Bounds on the charge gap of triphenylene in the Hubbard model

The molecule is C₁₈H₁₂, with the SMILES c1ccc2c(c1)c1ccccc1c1ccccc21. Its 18 carbons, numbered in that order, have one π orbital each, and the 21 bonds are 1–2–3–4–5–6, 7–8–…–18, 1–6, 4–18, 5–7, 7–12 and 13–18. The Hamiltonian is H = −t Σ hᵢⱼ + U Σ nᵢ↑nᵢ↓, where hᵢⱼ = Σσ (c†ᵢσ cⱼσ + h.c.) hops along a bond. Here t = 1 and U = 8, so energies are in units of t.

E(N) is the lowest energy of this finite lattice model with N π electrons and any spin. We bound Δ = E(19) + E(17) − 2E(18), the model's ionization energy less its electron affinity.

Bounds are rounded outwards (lower ones down, upper ones up). Differences and percentages come from the printed numbers.

The Hückel levels are ±2.5321, ±1.9696 (twice), ±1.3473, ±1.2856 (twice), ±0.8794 and ±0.6840 (twice), so 18 free electrons close a shell below a gap of 1.3680. The graph is bipartite, so particle–hole symmetry gives E(19) = E(17) + 8.

energy | N = 17 | N = 18 | N = 19 | second difference
free electrons | −24.5904 | −25.2744 | −24.5904 | 1.3680
least interaction energy | 0 | 0 | 8 | 8
best determinant found (upper bounds) | −6.191 | −5.137 | 1.809 | 5.892
matrix-product state (upper bounds) | −8.401 | −6.622 | −0.406 | 4.437

To prove Δ > 0, lower bounds on E(17) and E(19) must add up to more than 2×(−6.622) = −13.244. For each N we minimize ⟨H⟩ over moments for which ⟨A†B⟩ is a positive semidefinite matrix and ⟨A†(Σnᵢ − N)⟩ = 0, averaging over the six permutations of the atoms that preserve H, and verify the dual solution in interval arithmetic. For N = 17 and 19 every multiplet has a member with total Sᶻ = ½, so that is fixed too. Rung 0 draws A and B from 1, cᵢσ, nᵢ, nᵢ↑nᵢ↓, cᵢ↑cᵢ↓ and the spins Sᵢ, and each later rung adds a family, all together with adjoints, spin-rotated images and i ↔ j.

rung | added | most moments | seconds | E(17) ≥ | E(18) ≥ | E(19) ≥ | Δ ≥ | Δ ≤
0 | – | 372 | 0.9 | −24.591 | −25.275 | −16.591 | −27.938 | 41.743
1 | nᵢ↓cᵢ↑ on the 18 atoms | 534 | 1.2 | −11.287 | −8.840 | −3.287 | −1.330 | 8.873
2 | Sᶻᵢcⱼ↑ + S⁻ᵢcⱼ↓ on the 21 bonds | 1285 | 8.6 | −10.226 | −7.770 | −2.226 | 0.792 | 6.733
3 | Sᶻᵢcₖ↑ + S⁻ᵢcₖ↓ on the 30 pairs i, k two bonds apart | 3326 | 85 | −9.824 | −7.272 | −1.824 | 1.596 | 5.737
4 | c†ᵢσ cⱼσ′ and cᵢσ cⱼσ′ on the 21 bonds | 4416 | 146 | −9.772 | −7.266 | −1.772 | 1.700 | 5.725

Rung 2 is the first to prove Δ > 0. By the last, 18 electrons are favoured over both 17 and 19 for every chemical potential between −6.622 + 9.772 = 3.150 and −1.772 + 6.622 = 4.850. From rung 3 on, the interaction provably widens the free gap of 1.3680. Rung 3 shows that the determinants' 5.892 is too high. The last brackets on the three energies are 1.371, 0.644 and 1.366 wide, which makes that on Δ 4.025 wide, or 91% of the trial states' |Δ|.

Rung 2 gives these bounds when it is told less about the sector.

rung 2 with | E(17) ≥ | E(18) ≥ | E(19) ≥ | Δ ≥ | Δ ≤
no condition on Sᶻ | −10.268 | −7.770 | −2.268 | 0.708 | 6.733
only ⟨Σnᵢ⟩ = N | −10.268 | −7.770 | −2.268 | 0.708 | 6.733

These are some of the last rung's uncertified moments, with the symmetry-averaged trial states' in brackets.

moment | N = 17 | N = 18 | N = 19
⟨n₁⟩ | 0.961 (0.970) | 1.000 (1.000) | 1.039 (1.030)
⟨n₃⟩ | 0.953 (0.960) | 1.000 (1.000) | 1.048 (1.040)
⟨n₄⟩ | 0.920 (0.903) | 1.000 (1.000) | 1.080 (1.097)
Σ⟨nᵢ↑nᵢ↓⟩ | 0.678 (0.671) | 0.811 (0.751) | 1.678 (1.672)

For other values of U rung 2 gives:

U | E(17) | E(18) | E(19) | Δ ≥ | trial Δ | Δ ≤
1 | [−21.085, −20.655] | [−21.151, −20.813] | [−20.085, −19.638] | 0.456 | 1.333 | 2.009
2 | [−18.238, −17.498] | [−17.725, −17.168] | [−16.238, −15.502] | −0.140 | 1.336 | 2.450
4 | [−14.246, −12.854] | [−12.797, −11.720] | [−10.246, −8.851] | −1.052 | 1.735 | 3.889
16 | [−7.202, −5.501] | [−4.170, −3.421] | [8.798, 10.488] | 8.438 | 11.829 | 13.327